Random isotopes in a harmonic Union Jack lattice: the zero-point energy

Atoms of mass 1 on the infinite Union Jack lattice (a square lattice of A sites, with a B site in every square joined to its corners) have one displacement x each. An A site (1/2 of all) has 4 square bonds and 4 diagonal bonds, and a B site has 4 diagonal bonds. A bond costs ½K(x_i − x_j)², with K = 1 (square) and 3 (diagonal). Independently, with probability 3/4, each atom has its mass multiplied by 2.
Bound the quantum ground-state energy per atom, e, with ħ = 1.

Bounds and ranges, including those in percent, are rounded outwards (lower ends down, upper ends up). Gaps and other percentages come from the printed bounds.

Let ξ = 1 or 1/2 be the factor on an atom's inverse mass, so that ξ_k = ⟨ξᵏ⟩ = 5/8, 7/16, 11/32, 19/64, 35/128. With D the force-constant matrix in mass-weighted coordinates, e = ½ tr √D per atom. This is 1.800373 to 1.800412 if every ξ = 1, and 1.273056 to 1.273084 if every ξ = 1/2. It is jointly concave in the ξ's and, as a trace norm, jointly convex in their square roots. By Jensen's inequality, the uniform crystal with ξ = 5/8 gives e ≤ 1.42336, and that with ξ = 0.6089 ≤ ⟨√ξ⟩² gives e ≥ 1.40486. The latter is also the energy of two pure domains, up to rounding, and in that form e ≥ 1/4 × 1.800373 + 3/4 × 1.273056 ≥ 1.40488.

At most μ₀ = 1 mode per atom can have ω > 0. The moments μ_k = tr Dᵏ per atom are sums over closed walks on the atoms. Staying has the weight 16/m on A and 12/m on B, and stepping along a bond −K/m. Using one atom j times brings a factor ξ_j:
μ₁ = 14ξ₁ = 35/4
μ₂ = 200ξ₂ + 38ξ₁² = 3275/32
μ₃ = 2912ξ₃ + 1608ξ₁ξ₂ − 108ξ₁³ = 181033/128
μ₄ = 43136ξ₄ + 30848ξ₁ξ₃ + 15174ξ₂² − 4092ξ₁²ξ₂ + 796ξ₁⁴ = 22282283/1024
μ₅ = 648704ξ₅ + 565120ξ₁ξ₄ + 547640ξ₂ξ₃ − 38040ξ₁²ξ₃ − 40020ξ₁ξ₂² + 42440ξ₁³ξ₂ − 3600ξ₁⁵ ≈ 358890.5

Now 2e sums ω over the modes, and μ_k sums ω²ᵏ. By Hölder's inequality, e ≤ ½√(μ₀μ₁) ≤ 1.4791 and e ≥ ½√(μ₁³/μ₂) ≥ 1.2792. Polynomials that are nonnegative for ω ≥ 0 and have no odd power beyond ω, summed over the modes, do better:
(ω − 2)²(ω − 4)²(ω² + 12ω + 44) = ω⁶ − 48ω⁴ + 1200ω² − 3456ω + 2816 ≥ 0, so 6912e ≤ 2816μ₀ + 1200μ₁ − 48μ₂ + μ₃, or e ≤ 1.4205.
ω(ω − 3)²(ω − 4)²(61ω³ + 854ω² + 4309ω + 8232) = 61ω⁸ − 3194ω⁶ + 64621ω⁴ − 762480ω² + 1185408ω ≥ 0, so 2370816e ≥ 762480μ₁ − 64621μ₂ + 3194μ₃ − 61μ₄, or e ≥ 1.3700.

Such polynomials with n double roots need the moments up to μ_2n, and the best roots are Gauss nodes. The moments are exact, from an expansion in the fluctuations of ξ with the listed number of terms.
n | μ_2n/μ_(2n−1) | terms | e ≥ | e ≤ | gap/upper bound | seconds from n − 1 to n
2 | 15.4 | 538 | 1.374 | 1.420 | 3.2% | 0.002
3 | 17.3 | 4234 | 1.3940 | 1.4102 | 1.1% | 0.006
4 | 18.1 | 30702 | 1.3995 | 1.4078 | 0.59% | 0.04
5 | 18.6 | 212486 | 1.4021 | 1.4068 | 0.33% | 0.3
6 | 18.9 | 1435584 | 1.40354 | 1.40636 | 0.20% | 3
The moments haven't caught up with the lower bound from uniform crystals, and 1.40488 ≤ e ≤ 1.40636.

The random mixture lies at most 0.11% above two pure domains. At other probabilities, with n = 5 or the domains for the lower bound:
probability | μ₁ | μ₂ | e ≥ | e ≤ | excess over domains
0.1 | 13.3 | 219.295 | 1.74764 (domains) | 1.74894 | at most 0.075%
0.25 | 12.25 | 191.59375 | 1.66854 (domains) | 1.67033 | at most 0.11%
0.5 | 10.5 | 146.375 | 1.53671 (domains) | 1.53887 | at most 0.15%
0.9 | 7.7 | 76.495 | 1.32578 (domains) | 1.32724 | at most 0.11%